One electron in CH₂⁷⁺, with neighbouring nuclei 0.5 bohr apart

Nuclei of charges 6, 1 and 1 are fixed at the corners of an equilateral triangle of side 0.5 bohr. In atomic units and in the continuum, an electron has h = −∇²/2 − Σ Zₖ/rₖ. Bound its lowest level E.

Final and intermediate bounds are rounded outwards (lower ones down, upper ones up), with their coefficients rounded in the safe direction. Gaps come from the printed bounds.

1. The united atom. With kinetic shares 3/4, 1/8, 1/8, h is an average of atoms of charge 8, so E ≥ −8²/2 = −32.

2. One function on each nucleus. With K = (κ² − ∇²)/2, each 1/rₖ is K/κ on e^(−κrₖ) and at most K/(2κ) on its K-orthogonal complement (Coulomb Sturmians). In K's inner product their normalized overlap is S = (1 + κd)e^(−κd) at distance d. So h's nth level is at least −κ²/2 if Σ Zₖ + λₙ ≤ 2κ, where λₙ is the nth largest eigenvalue of SₖₗZₗ.
At κ = 7.06, S is at most 0.1328 (d = 0.5), and λ₁ is at most the largest row sum with the weights 1, 0.16, 0.16:
nucleus 1: 6 + 0.32·0.1328 ≤ 6.043
nuclei 2 and 3: 1 + (6.16·0.1328)/0.16 ≤ 6.113
As 8 + 6.113 ≤ 2·7.06, E ≥ −7.06²/2 ≥ −24.93.

3. A ball around each nucleus. For any vector field F, −∇² ≥ div F − F². Take F outward, of size Z(1 − x²) with x = r/a, in disjoint balls of radius a, and zero outside. In a ball that leaves the potential −W, with W ≤ Z²(1 − x²)²/2 + 2Zx/a + Σ Zₖ/(dₖ − ax), summed over the other nuclei at distances dₖ. That sum is convex, so it lies below its chord. The resulting quartic is convex for x ≥ 0.6, and below that x² − x⁴/2 ≥ 0.82x². Outside the balls the attraction is harmonic, so it peaks on a surface, where it's below W. Hence E ≥ −max W.
Nucleus 1, a = 0.35: the chord runs from 2/0.5 = 4 to 2/0.15 ≤ 13.34, so
W ≤ 22 + 43.63x − 36x² + 18x⁴ ≤ max(22 + 0.6·43.63 − 0.36·29.52, 47.63) = 47.63.
Nuclei 2 and 3, a = 0.15: the chord runs from 7/0.5 = 14 to 7/0.35 = 20, so
W ≤ 14.5 + 19.34x − x² + x⁴/2 ≤ max(14.5 + 0.6·19.34 − 0.36·0.82, 33.34) = 33.34.
So E ≥ −47.63.

4. A trial state. Put e^(−s) at nucleus 1, with s = 6r. Its kinetic energy is (1/2)·6², and its potential is 6·v(s), with v = 1/s − (1/s + 1)e^(−2s).
Charge 6 at the centre: v = 1.
Charge 2 at distance 0.5: s = 3 and v ≥ 0.33002.
So E ≤ (1/2)·6² − 6·(6 + 2·0.33002) ≤ −21.96.

Result: −24.93 ≤ E ≤ −21.96. Relative to the trial state's total binding, 21.96, the gaps are 45.7% (united atom), 13.5% (Sturmians) and 117% (balls). The nuclei repel by 13/0.5 = 26, so the total is at least 1.07, above the −18 of separated nuclei.

Second case. Nuclei of charges 6, 1 and 1 are fixed at the corners of an equilateral triangle of side 1.2 bohr.

1. The united atom. As in the last case.

2. A ball around each nucleus.
Nucleus 1, a = 0.84: the chord runs from 2/1.2 ≤ 1.667 to 2/0.36 ≤ 5.556, so
W ≤ 19.667 + 18.18x − 36x² + 18x⁴ ≤ max(19.667 + 18.18²/(4·29.52), 19.847) ≤ 22.47.
Nuclei 2 and 3, a = 0.36: the chord runs from 7/1.2 ≤ 5.834 to 7/0.84 ≤ 8.334, so
W ≤ 6.334 + 8.056x − x² + x⁴/2 ≤ max(6.334 + 0.6·8.056 − 0.36·0.82, 13.89) = 13.89.
So E ≥ −22.47.

3. A trial state. Put e^(−s) at nucleus 1, with s = 6r. Its kinetic energy is (1/2)·6², and its potential is 6·v(s), with v = 1/s − (1/s + 1)e^(−2s).
Charge 6 at the centre: v = 1.
Charge 2 at distance 1.2: s = 7.2 and v ≥ 0.13888.
So E ≤ (1/2)·6² − 6·(6 + 2·0.13888) ≤ −19.66.

Result: −22.47 ≤ E ≤ −19.66. Relative to the trial state's total binding, 19.66, the gaps are 62.8% (united atom) and 14.3% (balls). The nuclei repel by 13/1.2 ≥ 10.83, so the total is at least −11.64, above the −18 of separated nuclei.

Third case. Nuclei of charges 6, 1 and 1 are fixed at the corners of an equilateral triangle of side 3 bohr.

1. The united atom. As in the last case.

2. A ball around each nucleus.
Nucleus 1, a = 2.1: the chord runs from 2/3 ≤ 0.6667 to 2/0.9 ≤ 2.223, so
W ≤ 18.6667 + 7.271x − 36x² + 18x⁴ ≤ max(18.6667 + 7.271²/(4·29.52), 7.9377) ≤ 19.12.
Nuclei 2 and 3, a = 0.9: the chord runs from 7/3 ≤ 2.334 to 7/2.1 ≤ 3.334, so
W ≤ 2.834 + 3.223x − x² + x⁴/2 ≤ max(2.834 + 0.6·3.223 − 0.36·0.82, 5.557) ≤ 5.56.
So E ≥ −19.12.

3. A trial state. Put e^(−s) at nucleus 1, with s = 6r. Its kinetic energy is (1/2)·6², and its potential is 6·v(s), with v = 1/s − (1/s + 1)e^(−2s).
Charge 6 at the centre: v = 1.
Charge 2 at distance 3: s = 18 and v ≥ 0.055555.
So E ≤ (1/2)·6² − 6·(6 + 2·0.055555) ≤ −18.66.

Result: −19.12 ≤ E ≤ −18.66. Relative to the trial state's total binding, 18.66, the gaps are 71.5% (united atom) and 2.5% (balls). The nuclei repel by 13/3 ≥ 4.33, so the total is at least −14.79, above the −18 of separated nuclei.